Lattice gas on the oblique lattice, with a hard core, V₂, V₃, V₄ and V₅′

The infinite oblique lattice consists of the integer points (x, y), with metric R² = 3x² + 2xy + 4y². Each site has an occupation n = 0 or 1, and H = Σ V nᵢnⱼ, counting each pair once, with couplings labelled by symmetry class. No two particles may form a pair of class 1.

class | R² | example | pairs per site
1 | 3 | (0,0) to (1,0) | 1
2 | 4 | (0,0) to (0,1) | 1
3 | 5 | (1,0) to (0,1) | 1
4 | 9 | (0,0) to (1,1) | 1
5′ | 12 | (0,0) to (2,0), a site at its midpoint | 1

Bound the least energy per site E₀ at each density θ from 0 to close packing, for (V₂, V₃, V₄, V₅′) = (8, 1, 4, 1), (4, 3, 2, 3), (5, 1, 1, 1) and (6, 3, 4, 2).

With spatial averages θ = ⟨n⟩ and P = ⟨nᵢnⱼ⟩, the energy per site is E = V₂P₂ + V₃P₃ + V₄P₄ + V₅′P₅′. An inequality that holds in every state of a small cluster can be averaged over all the cluster's symmetry images. That makes it a linear constraint on these moments in any configuration, periodic or not. Below, a, b, c, … are the values on a cluster's sites, in order, and brackets give the classes of their pairs. Coexisting domains of two structures attain the chord between their points (θ, E). Kanamori's method proves a chord to be E₀ by writing E minus the chord as a sum of nonnegative terms.

For (8, 1, 4, 1), E = 8P₂ + P₃ + 4P₄ + P₅′. A search of periodic cells suggests these structures, with moments (θ, P₂, P₃, P₄, P₅′):
I: the empty lattice; (0, 0, 0, 0, 0); E = 0
II: particles only where x + 2y ≡ 0 mod 4 (4-site cell); (1/4, 0, 0, 0, 0); E = 0
III: particles only where x + y ≡ 0 mod 3 (3-site cell); (1/3, 0, 1/3, 0, 0); E = 1/3
IV: particles only where x + y ≡ 0 mod 2 (2-site cell); (1/2, 0, 1/2, 1/2, 1/2); E = 3

Chord I–II is exact, as E = 8P₂ + P₃ + 4P₄ + P₅′ ≥ 0.
On the parallelogram a (0,0), b (1,0), c (0,1), d (1,1) [ab, cd excluded; ac, bd in class 2; bc in 3; ad in 4], the integer N = a+b+c+d has ⟨N⟩ = 4θ and ⟨N²⟩ = 4θ + 4P₂ + 2P₃ + 2P₄, so (N−1)(N−2) ≥ 0 gives L₁ = 1 − 4θ + 2P₂ + P₃ + P₄ ≥ 0.
Chord II–III is exact, as E − (4θ − 1) = L₁ + 6P₂ + 3P₄ + P₅′ ≥ 0.
On the triangle a (0,0), b (1,0), c (0,1) [ab excluded; ac in 2; bc in 3], (a+b−c)(a+b−c−1) ≥ 0 gives L₂ = θ − P₂ − P₃ ≥ 0.
On (0,0), (2,0), (1,1) [bc in 3; ac in 4; ab in 5′], (a+b−c)(a+b−c−1) ≥ 0 gives L₃ = θ − P₃ − P₄ + P₅′ ≥ 0.
Chord III–IV is exact, as E − (16θ − 5) = 5L₁ + 3L₂ + L₃ + P₂ ≥ 0.
On (0,0), (1,0) [excluded], L₄ = ⟨(1−a)(1−b)⟩ = 1 − 2θ ≥ 0.
Also 1/2 − θ = (1/2)L₄, so IV is close-packed.

So at chemical potential μ the ground state has θ = 1/4 for 0 < μ < 4 and θ = 1/3 for 4 < μ < 16. A linear program at fixed θ also bounds E₀, starting from the range that the one-site moment leaves each term alone (Fréchet's inequalities). The table gives its bound at the θ of II, III and IV as larger clusters are admitted, and the worst gap there, relative to |E| = 3 of IV.

θ | 1/4 | 1/3 | 1/2 | gap
each term alone (Fréchet) | 0 | 0 | 0 | 100%
plus L on ≤ 2 sites | 0 | 0 | 0 | 100%
plus L on ≤ 3 sites | 0 | 0 | 0 | 100%
plus L on ≤ 4 sites | 0 | 1/3 | 3 | 0

For (4, 3, 2, 3), E = 4P₂ + 3P₃ + 2P₄ + 3P₅′. The candidates are:
I: θ = 0, E = 0
II: θ = 1/4, E = 0
V: particles only where x − y ≡ 0 mod 3 (3-site cell); (1/3, 0, 0, 1/3, 0); E = 2/3
VI: particles only where x ≡ 0 mod 2 (2-site cell); (1/2, 1/2, 0, 0, 1/2); E = 7/2

Chord I–II is exact, as E = 4P₂ + 3P₃ + 2P₄ + 3P₅′ ≥ 0.
Chord II–V is exact, as E − (8θ − 2) = 2L₁ + P₃ + 3P₅′ ≥ 0.
On (0,0), (1,0), (2,0) [ab, bc excluded; ac in 5′], (a+b+c−1)(a+b+c−2) ≥ 0 gives L₅ = 1 − 3θ + P₅′ ≥ 0.
Chord V–VI is exact, as E − (17θ − 5) = 2L₁ + 3L₅ + P₃ ≥ 0.
So θ = 1/4 for 0 < μ < 8 and θ = 1/3 for 8 < μ < 17. At θ = 1/2 the linear program's bound, with Fréchet's inequalities always kept, drops from 7/2 to 3/2 without L₁ and 2 without L₅. No other single L matters there.

For (5, 1, 1, 1), E = 5P₂ + P₃ + P₄ + P₅′. The candidates are:
I: θ = 0, E = 0
II: θ = 1/4, E = 0
V: θ = 1/3, E = 1/3
IV: θ = 1/2, E = 3/2

Chord I–II is exact, as E = 5P₂ + P₃ + P₄ + P₅′ ≥ 0.
Chord II–V is exact, as E − (4θ − 1) = L₁ + 3P₂ + P₅′ ≥ 0.
Chord V–IV is exact, as E − (7θ − 2) = 2L₁ + L₃ + P₂ ≥ 0.
So θ = 1/4 for 0 < μ < 4 and θ = 1/3 for 4 < μ < 7. At θ = 1/2 the linear program's bound drops from 3/2 to 1/2 without L₁. No other single L matters there.

For (6, 3, 4, 2), E = 6P₂ + 3P₃ + 4P₄ + 2P₅′. The candidates are:
I: θ = 0, E = 0
II: θ = 1/4, E = 0
III: θ = 1/3, E = 1
VI: θ = 1/2, E = 4

Chord I–II is exact, as E = 6P₂ + 3P₃ + 4P₄ + 2P₅′ ≥ 0.
Chord II–III is exact, as E − (12θ − 3) = 3L₁ + P₄ + 2P₅′ ≥ 0.
Chord III–VI is exact, as E − (18θ − 5) = 3L₁ + 2L₅ + P₄ ≥ 0.
So θ = 1/4 for 0 < μ < 12 and θ = 1/3 for 12 < μ < 18. At θ = 1/2 the linear program's bound drops from 4 to 1 without L₁ and 3 without L₅. No other single L matters there.

The searches whose results were kept took 0.5 s.